Moment hierarchy for the spin-1 Heisenberg model on a four-coordinated tetragonal net, J = (0.3, 1, 0.5)

Spins 1 sit on an infinite four-coordinated tetragonal net. Its 3D cell has eight sites (A1 to A8), and A5(−1,−1,0) is A5 shifted by (−1,−1,0) cells. Each cell's 16 bonds form three symmetry classes:
class 1, J₁ = 0.3: A1–A5(−1,−1,0), A2–A6, A3–A7(1,−1,0), A4–A8 (making dimers)
class 2, J₂ = 1: A1–A3, A1–A7, A2–A4, A2–A8(1,1,0), A3–A5, A4–A6(1,−1,0), A5–A7, A6–A8(0,2,0) (making squares)
class 3, J₃ = 0.5: A1–A2, A3–A4(0,0,−1), A5–A6(1,0,0), A7–A8(0,1,−1) (making dimers)
H = Σ J Sᵢ·Sⱼ counts each bond once, with ħ = 1. Bound the ground-state energy per site, e.

Bounds and proved ranges are rounded outwards (lower ends down, upper ends up), and a tiny safety margin can shift even round values. Gaps and percentages come from the printed numbers.

Let c₁, c₂, c₃ be the means of ⟨S·S⟩ over each class. Then e = 0.15 c₁ + c₂ + 0.25 c₃. Squares give a first bound. Their four-spin terms cancel by S×S = iS, and an unbonded pair is given its extreme S·S.
Let S be A1's spin, and L₁ the spin of A5(−1,−1,0), L₂ the sum over A3, A7 and L₃ the spin of A2. For U = −3.59 S − 0.27 L₁ − L₂ − 0.46 L₃ + iS×(0.27 L₁ + L₂ + 0.46 L₃) and V = 3.59 + S·(0.27 L₁ + L₂ + 0.46 L₃),
  0 ≤ U†·U + V² = 38.6643 + 5.5971 S·L₁ + 18.54 S·L₂ + 9.2736 S·L₃ + 0.2187 L₁² + 1.62 L₁·L₂ + 0.7452 L₁·L₃ + 3L₂² + 2.76 L₂·L₃ + 0.6348 L₃².
On average S·L₁ = c₁, S·L₂ = 2c₂, S·L₃ = c₃, L₁² = 2, L₁·L₂ ≤ 2, L₁·L₃ ≤ 1, L₂² ≤ 6, L₂·L₃ ≤ 2 and L₃² = 2, so 5.5971 c₁ + 37.08 c₂ + 9.2736 c₃ ≥ −67.8765.
Multiplying by 0.02696 gives e ≥ −1.82996 + R, with the remainder R = −0.0009 c₁ + 0.00033 c₂ − 0.00002 c₃ (rounded away from zero). Since c₁ ≤ 1, c₂ ≥ −2 and c₃ ≤ 1, R ≥ −0.00158. So e ≥ −1.8316.

Any state bounds e from above. These repeat a unit along the given cell vectors, perhaps with commuting or disjoint gates on top, so that interval arithmetic can evaluate them on the infinite lattice.
optimized unit | repeated by | e ≤
16 unentangled spins | (1,0,0) (0,2,0) (0,1,1) | −1.275 + 10⁻⁶
16 spins with 32 commuting gates exp(−iθSᶻSᶻ), one a bond, in local axes | (1,0,0) (0,2,0) (0,1,1) | −1.5200
two 8-site clusters | (1,0,0) (0,2,0) (0,1,1) | −1.5702
two 8-site clusters joined by four 3-site and two 2-site gates | (1,0,0) (0,2,0) (0,1,1) | −1.5856

The matrix ⟨P†Q⟩ over any list of operators is positive semidefinite in every state. A ground state averaged over symmetries keeps its energy, so entries can be equated under translations and 8 point operations, and many vanish or coincide by spin symmetries and time reversal. Optimizing over the remaining entries, or moments, is a semidefinite program, whose dual certificate is verified in interval arithmetic. The list is centred on A1, with 1 included, and reach is the sum of an operator's sites' distances from the centre, in bonds. For example, with A1, A5(−1,−1,0), A3 as sites 0 to 2, the matrix's real part, summed over components, includes
P \ Q | S₀ | S₁ | S₂ | iS₀×S₁ | iS₀×S₂
S₀ | 2 | c₁ | c₂ | −c₁ | −c₂
S₁ | c₁ | 2 | ⟨S₁·S₂⟩ | c₁ | 0
S₂ | c₂ | ⟨S₁·S₂⟩ | 2 | 0 | c₂
iS₀×S₁ | −c₁ | c₁ | 0 | 4 − c₁ − ⟨(S₀·S₁)²⟩ | 2⟨S₁·S₂⟩ − Re⟨(S₀·S₁)(S₀·S₂)⟩
iS₀×S₂ | −c₂ | 0 | c₂ | 2⟨S₁·S₂⟩ − Re⟨(S₀·S₁)(S₀·S₂)⟩ | 4 − c₂ − ⟨(S₀·S₂)²⟩

rung | operators added (how many) | moments | e ≥ | relative gap to −1.5856 | uncertified c₁, c₂, c₃ | seconds
1 | Sᵢ to reach 1 (5) | 9 | −2.8001 | 77% | −2.00, −2.00, −2.00 | <0.1
2 | Sᵢ to reach 3 (46) | 220 | −2.6121 | 65% | −1.84, −1.97, −1.45 | <0.1
3 | Sᵢ·Sⱼ on bonds to reach 3 (16) | 298 | −2.6121 | 65% | −1.84, −1.97, −1.45 | <0.1
4 | Sᵢ×Sⱼ on bonds to reach 3 (16) | 435 | −1.6980 | 7.1% | −0.79, −1.38, −0.82 | 0.1
5 | rank-2 SᵢSⱼ on bonds to reach 3 (16) | 435 | −1.6978 | 7.1% | −0.79, −1.38, −0.82 | 0.1
6 | products of spins two steps apart to reach 2 (51) | 1026 | −1.6807 | 6.0% | −0.73, −1.37, −0.80 | 0.7
7 | three-spin products to reach 2 (24) | 1332 | −1.6790 | 5.9% | −0.73, −1.37, −0.79 | 1
8 | Sᵢ to reach 4 (116); Sᵢ×Sⱼ on bonds to reach 5 (48) | 4281 | −1.6617 | 4.8% | −0.69, −1.37, −0.75 | 26
Rank 2 is the symmetric traceless part of the tensor product, and pairs two steps apart get all three products. Three-spin products live on connected triples, as Sᵢ(Sⱼ·Sₖ) and Sᵢ·(Sⱼ×Sₖ). The levels of a two-arm star require 2c₂ ≥ −3, but rungs 1, 2 and 3 have −4.00, −3.94 and −3.94. Rung 4 has −2.76.

Starting from rung 7's −1.6790, each group of operators is either dropped or extended by one shell, and the extensions' gains were used to choose rung 8:
operators | e ≥ if dropped | next reach (how many) | moments | e ≥ if extended
Sᵢ | −1.8071 | 4 (116) | 2882 | −1.6651
Sᵢ·Sⱼ on bonds | −1.6925 | 5 (48) | 2032 | −1.6788
Sᵢ×Sⱼ on bonds | −1.7333 | 5 (48) | 2731 | −1.6701
rank-2 SᵢSⱼ on bonds | −1.6790 | not run | – | –
products of spins two steps apart | −1.6916 | not run | – | –
three-spin products | −1.6807 | 3 (72) | 2652 | −1.6774
Dropping Sᵢ costs most, 0.1281 or 137% of that rung's gap. Of the extensions that were run, that of Sᵢ gains most, 0.0139 or 15% of that rung's gap. Adding Sᵢ×Sⱼ on bonds gained 0.9141 at first, but only 0.0543 of that is lost by dropping them now.

Rung 8 raises the −1.8316 worked out above to −1.6617, with a separate certificate that isn't printed. So −1.6617 ≤ e ≤ −1.5856, which is 0.3106 to 0.3867 below the unentangled state's −1.275. Diagonalizing 8 sites with periods (1,0,0) (0,1,0) (0,0,1) gives an uncertified −1.5064, which the upper bound rules out for the infinite lattice. Minimizing and maximizing a mean under rung 7 and e ≤ −1.5856 bounds it too.
symmetry-averaged mean | rung 8, uncertified | best trial state | proved range
c₁ | −0.693 | −0.604 | −1.283 to 0.245
c₂ | −1.370 | −1.374 | −1.487 to −1.140
c₃ | −0.751 | −0.486 | −1.305 to −0.137
S·S on A1–A5 (2 steps) | 0.967 | not run | ≥ 0.686
S·S on A1–A6 (2 steps) | 0.296 | not run | −0.497 to 0.745
S·S on A1–A5(−1,0,0) (3 steps) | −0.065 | not run | −0.872 to 0.817
S·S on A1–A6(1,0,0) (3 steps) | −0.496 | not run | not run
S·S on A1–A3(−1,0,0) (4 steps) | −0.039 | not run | not run

At other values of J₁, rung 7 and a state with commuting gates, its repeating unit and angles chosen afresh for each row, give these bounds, beside the rung's uncertified means:
J₁ | e ≥ | e ≤ | relative gap | c₁ | c₂ | c₃ | S·S on A1–A5
−0.3 | −1.7154 | −1.6210 | 5.8% | 0.74 | −1.36 | −0.98 | 0.99
−0.1 | −1.6473 | −1.5377 | 7.1% | 0.59 | −1.38 | −0.93 | 0.98
0.1 | −1.6248 | −1.4568 | 12% | −0.29 | −1.40 | −0.84 | 0.97
0.5 | −1.7634 | −1.6157 | 9.1% | −0.94 | −1.34 | −0.77 | 0.97
0.7 | −1.8646 | −1.7194 | 8.4% | −1.08 | −1.30 | −0.75 | 0.96
1.1 | −2.0991 | −1.9471 | 7.8% | −1.26 | −1.23 | −0.71 | 0.93